The order of the low levels of LiH₄⁵⁺ (zigzag, R = 1.5 bohr)

Two electrons move in the continuum around fixed nuclei: H(1), H(2), Li, H(3) and H(4) form a planar zigzag with bonds R and angles of 120°, where R = 1.5. In atomic units Ĥ = h₁ + h₂ + 1/r₁₂, with h = −∇²/2 − 1/r_H(1) − 1/r_H(2) − 3/r_Li − 1/r_H(3) − 1/r_H(4). Energies omit the nuclear repulsion, 2·1/1.5 + 2·3/1.5 + 1/2.598 + 2·3/2.598 + 2·1/3.969 + 1/5.196 ≈ 8.724. The point group is C2v, with H(1) at (0, −2.60, −0.21), H(2) at (0, −1.30, 0.54) and Li at (0, 0, −0.21) and the others placed by symmetry. Levels are numbered 1¹A₁, 2¹A₁, … in each sector. How much of their order can be proved?

Bounds are rounded outwards (lower ones down, upper ones up). Gaps come from the printed numbers.

The states of h below −1.02 are counted by the eigenvalues above 1 of its Birman–Schwinger kernel. Expanding that in 1925 Sturmians, with a bound on the rest, shows that eigenvalue number 34 is at most 0.987, so there are only 33: 14×a₁ + 8×b₂ + 7×b₁ + 4×a₂. Gaussian orbitals |i⟩ approximate those, and 2×b₂ + 4×a₁ + b₁ more allow for correlation. Bounds on their residuals prove h ≥ Σ eᵢ|i⟩⟨i| − 1.02(1 − P), where P projects on all 40. These are the main ones used below, with their radius about the centre of charge, their mean inverse distance from each kind of centre (which shows where they sit) and their e:

orbital | √⟨r²⟩ | ⟨1/r_H(1)⟩ | ⟨1/r_H(2)⟩ | ⟨1/r_Li⟩ | e
1a₁ | 0.610 | 0.39 | 0.68 | 3.00 | −6.622
1b₂ | 1.59 | 0.48 | 0.89 | 0.78 | −3.585
2a₁ | 1.64 | 0.45 | 0.87 | 0.87 | −3.441
1b₁ | 1.50 | 0.37 | 0.57 | 0.88 | −2.925
3a₁ | 1.8 | 0.47 | 0.54 | 0.78 | −2.901
4a₁ | 2.2 | 0.52 | 0.48 | 0.69 | −2.377
2b₂ | 2.6 | 0.71 | 0.52 | 0.52 | −2.361
3b₂ | 2.1 | 0.41 | 0.61 | 0.62 | −2.238
1a₂ | 2.3 | 0.40 | 0.51 | 0.51 | −2.088
5a₁ | 2.8 | 0.40 | 0.54 | 0.50 | −1.921

Without repulsion a configuration has its bare energy, the sum of its e. A state with an electron outside P is only known to lie above −6.622 − 1.02 = −7.642, a ceiling on every bound from these orbitals. Bazley's projection restores part of the repulsion: by Cauchy–Schwarz, 1/r₁₂ is at least the operator that is (Q r₁₂ Q)⁻¹ on a set Q of configurations and 0 elsewhere, so that replacement lowers every level. Here Q holds all 1600 products, and the true Ĥ in the same space gives upper bounds (73 s). Each gap is relative to the level's distance below the one-electron ion at −6.611.

level | leading configuration (uncertified) | its bare energy | lower | upper | gap
1¹A₁ | (1a₁)² 96% | −6.622 − 6.622 = −13.244 | −11.672 | −11.500 | 3.5%
1³B₂ | 1a₁ 1b₂ 97% | −6.622 − 3.585 = −10.207 | −9.554 | −9.524 | 1.0%
1¹B₂ | 1a₁ 1b₂ 95% | −6.622 − 3.585 = −10.207 | −9.505 | −9.457 | 1.7%
1³A₁ | 1a₁ 2a₁ 96% | −6.622 − 3.441 = −10.063 | −9.436 | −9.410 | 0.93%
2¹A₁ | 1a₁ 2a₁ 89% | −6.622 − 3.441 = −10.063 | −9.339 | −9.279 | 2.2%
2³A₁ | 1a₁ 3a₁ 92% | −6.622 − 2.901 = −9.523 | −8.892 | −8.865 | 1.2%
3¹A₁ | 1a₁ 3a₁ 86% | −6.622 − 2.901 = −9.523 | −8.845 | −8.804 | 1.9%
1³B₁ | 1a₁ 1b₁ 96% | −6.622 − 2.925 = −9.547 | −8.840 | −8.811 | 1.3%
1¹B₁ | 1a₁ 1b₁ 92% | −6.622 − 2.925 = −9.547 | −8.776 | −8.728 | 2.3%
2³B₂ | 1a₁ 2b₂ 93% | −6.622 − 2.361 = −8.983 | −8.529 | −8.493 | 1.9%
2¹B₂ | 1a₁ 2b₂ 84% | −6.622 − 2.361 = −8.983 | −8.511 | −8.464 | 2.5%
3³A₁ | 1a₁ 4a₁ 94% | −6.622 − 2.377 = −8.999 | −8.470 | −8.440 | 1.6%
4¹A₁ | 1a₁ 4a₁ 85% | −6.622 − 2.377 = −8.999 | −8.415 | −8.358 | 3.3%
3³B₂ | 1a₁ 3b₂ 92% | −6.622 − 2.238 = −8.860 | −8.324 | −8.293 | 1.8%
3¹B₂ | 1a₁ 3b₂ 82% | −6.622 − 2.238 = −8.860 | −8.299 | −8.252 | 2.9%
1³A₂ | 1a₁ 1a₂ 96% | −6.622 − 2.088 = −8.710 | −8.248 | −8.213 | 2.2%
1¹A₂ | 1a₁ 1a₂ 96% | −6.622 − 2.088 = −8.710 | −8.246 | −8.209 | 2.3%
4³A₁ | 1a₁ 5a₁ 94% | −6.622 − 1.921 = −8.543 | −8.130 | −8.098 | 2.2%
5¹A₁ | 1a₁ 5a₁ 89% | −6.622 − 1.921 = −8.543 | −8.109 | −8.061 | 3.3%

The same calculation puts every other level at −8.040 or above, so exactly 10·1 + 9·3 = 37 states lie lower, counting each level's spin and spatial degeneracy. The proved order is 1¹A₁ < 1³B₂ < 1¹B₂ < 1³A₁ < 2¹A₁ < 2³A₁ < {3¹A₁, 1³B₁} < 1¹B₁ < {2³B₂, 2¹B₂, 3³A₁} < 4¹A₁ < {3³B₂, 3¹B₂} < {1³A₂, 1¹A₂} < {4³A₁, 5¹A₁}, with chains of overlapping enclosures in braces. Within braces, 2³B₂ lies below 3³A₁. Repulsion puts 3¹A₁ below 1¹B₁, although 1a₁ 3a₁ starts 0.024 above 1a₁ 1b₁.

Separate Temple–Lehmann bounds with correlated Gaussians narrow 1¹A₁ to [−11.5129693, −11.5129295], 1³B₂ to [−9.527564, −9.526828] and 1¹B₂ to [−9.462946, −9.462821].

Where one configuration makes up at least half of both a triplet and a singlet of the same symmetry, the best of these enclosures test Hund's rule. The means are those of the pure configuration in each spin:

configuration | levels | ⟨r₁₂⟩ | ⟨1/r₁₂⟩ | singlet − triplet | lower level
1a₁ 1b₂ | 1³B₂, 1¹B₂ | 1.66, 1.55 | 0.706, 0.815 | [0.063882, 0.064743] | triplet
1a₁ 2a₁ | 1³A₁, 2¹A₁ | 1.71, 1.65 | 0.674, 0.840 | [0.071, 0.157] | triplet
1a₁ 3a₁ | 2³A₁, 3¹A₁ | 1.76, 1.68 | 0.686, 0.800 | [0.020, 0.088] | triplet
1a₁ 1b₁ | 1³B₁, 1¹B₁ | 1.54, 1.43 | 0.771, 0.914 | [0.035, 0.112] | triplet
1a₁ 2b₂ | 2³B₂, 2¹B₂ | 2.53, 2.50 | 0.485, 0.535 | [−0.018, 0.065] | undecided
1a₁ 4a₁ | 3³A₁, 4¹A₁ | 2.14, 2.12 | 0.555, 0.642 | [0.025, 0.112] | triplet
1a₁ 3b₂ | 3³B₂, 3¹B₂ | 2.05, 2.02 | 0.582, 0.625 | [−0.006, 0.072] | undecided
1a₁ 1a₂ | 1³A₂, 1¹A₂ | 2.25, 2.25 | 0.509, 0.517 | [−0.033, 0.039] | undecided
1a₁ 5a₁ | 4³A₁, 5¹A₁ | 2.74, 2.74 | 0.447, 0.483 | [−0.011, 0.069] | undecided